Casimir bounds for spins 1 on a triangular prism

All 6 sites have spin s = 1. H = Σ J Sᵢ·Sⱼ over 9 bonds:
J = 2 on 1–4, 2–5, 3–6
J = 1 on 1–2, 1–3, 2–3, 4–5, 4–6, 5–6
Bound E₀, the lowest of its 729 energies, by splitting H into solvable pieces.

Bounds are rounded outwards (lower ones down, upper ones up). Gaps, the slack and its shares come from the printed numbers.

If H is a sum of pieces, E₀ is at least the sum of their lowest eigenvalues. S(A) sums the spins on the sites A, so S(A)² = Σ s(s+1) + 2Σ Sᵢ·Sⱼ. Two such spins of sizes a and b, coupled to c (written a ⊗ b → c), have S(A)·S(B) = [c(c+1) − a(a+1) − b(b+1)]/2. Images are under the 12 symmetries generated by (2 3)(5 6), (1 2)(4 5) and (1 4)(2 5)(3 6).

Minimizing each bond, E₀ ≥ −6×1×(1 + 1) − 3×2×1×(1 + 1) = −24. That would need S₁·S(2,3,4) = −3×2 = −6, below its minimum −4.

A star is a site with some of its neighbours. A linear program shares the couplings among stars:
  0.5 S₁·S(2,4) ≥ −0.5×1×(2 + 1) = −1.5 [12 images]
Pairs in several pieces get their full J: 2×0.5 = 1 on 1–2; 4×0.5 = 2 on 1–4 (and pairs equivalent by symmetry). So E₀ ≥ −12×1.5 = −18. Triangles such as S(1,2,3)² gain nothing. Bicliques such as S(1,5)·S(2,4) gain nothing.

S(A)², S(B)² and S(A)·S(B) commute, so mixed pieces are solvable too, bonded or not:
  (2/5) S₁·S(2,3,4) + (1/15) S(2,3,4)² is least at 1 ⊗ 3 → 2: (2/5)×(−4) + (1/15)×12 = −4/5 [6 images]
  −(2/15) S₁·S(5,6) + (1/30) S(5,6)² is least at 1 ⊗ 2 → 3: −(2/15)×2 + (1/30)×6 = −1/15 [6 images]
  (6/5) S₁·S₄ ≥ −(6/5)×1×(1 + 1) = −12/5; likewise S₂·S₅ and S₃·S₆
Pairs in several pieces get their full J: 2×2/5 + 2/15 + 1/15 = 1 on 1–2; 6/5 + 2×2/5 = 2 on 1–4; 2×2/15 − 2×2/15 = 0 on 1–5 (and pairs equivalent by symmetry). Subtract the squares' s(s+1) terms, (8/5)×2 = 16/5. So E₀ ≥ −6×4/5 − 6×1/15 − 3×12/5 − 16/5 = −78/5.

Any state's mean energy bounds E₀ from above. A collinear state with 2, 3, 4 down frustrates 2–3, 5–6 and gives −3×2 − 4×1 + 2×1 = −8. In a coupled state Sᵢ acts as gᵢS(A) (projection theorem), with g = 1 at first. Joining A to B adds the energy K times the product S(A)·S(B), where K = Σ J gᵢgⱼ over the bonds between them:
  Align S(1,6) to 2: g = 1/2.
  Align S(3,4) to 2: g = 1/2.
  S₂ with S₅, 1 ⊗ 1 → 0: product (0 − 2 − 2)/2 = −2, K = 2, energy −4.
  S(1,6) with S(3,4), 2 ⊗ 2 → 0: product (0 − 6 − 6)/2 = −6, K = 2×1×(1/2)×(1/2) + 2×2×(1/2)×(1/2) = 1.5, energy −9.
So E₀ ≤ −4 − 9 = −13, with S = 0.

method | certified E₀ | relative gap to −14.278
9 bonds | ≥ −24.000 | 68%
+ 24 stars | ≥ −18.000 | 26%
+ 2 triangles | ≥ −18.000 | 26%
+ 3 bicliques | ≥ −18.000 | 26%
15 pieces as above | ≥ −15.600 | 9.3%
SDP, ⟨O†O⟩ ≥ 0 for O linear in the spins (3 moments, <0.1 s) | ≥ −18.001 | 26%
SDP, O quadratic (20 moments, <0.1 s) | ≥ −14.457 | 1.3%
collinear | ≤ −8.000 | 44%
coupled | ≤ −13.000 | 9.0%
diagonalization (blocks ≤ 40, <0.1 s) | −14.279 to −14.278 | 0

Uncertified ⟨Sᵢ·Sⱼ⟩, averaged over images, in the ground state (coupled state in brackets): −0.574 (−0.500) on 1–2, −1.806 (−1.667) on 1–4. The last split's slack, −14.278 + 15.6 = 1.322, divides among its pieces by how far their means in that state (from unrounded correlations) exceed their minima:
piece | mean | minimum | share with images
1.2 S₁·S₄ | −2.167 | −2.4 | 53%
0.4 S₁·S(2,3,4) + (1/15) S(2,3,4)² | −0.731 | −0.8 | 31%
−(2/15) S₁·S(5,6) + (1/30) S(5,6)² | −0.032 | −1/15 | 16%

Diagonalization finds S = 0 for the ground state. It puts other total spins, led by 1, above −12.488, so at least 1.79 higher.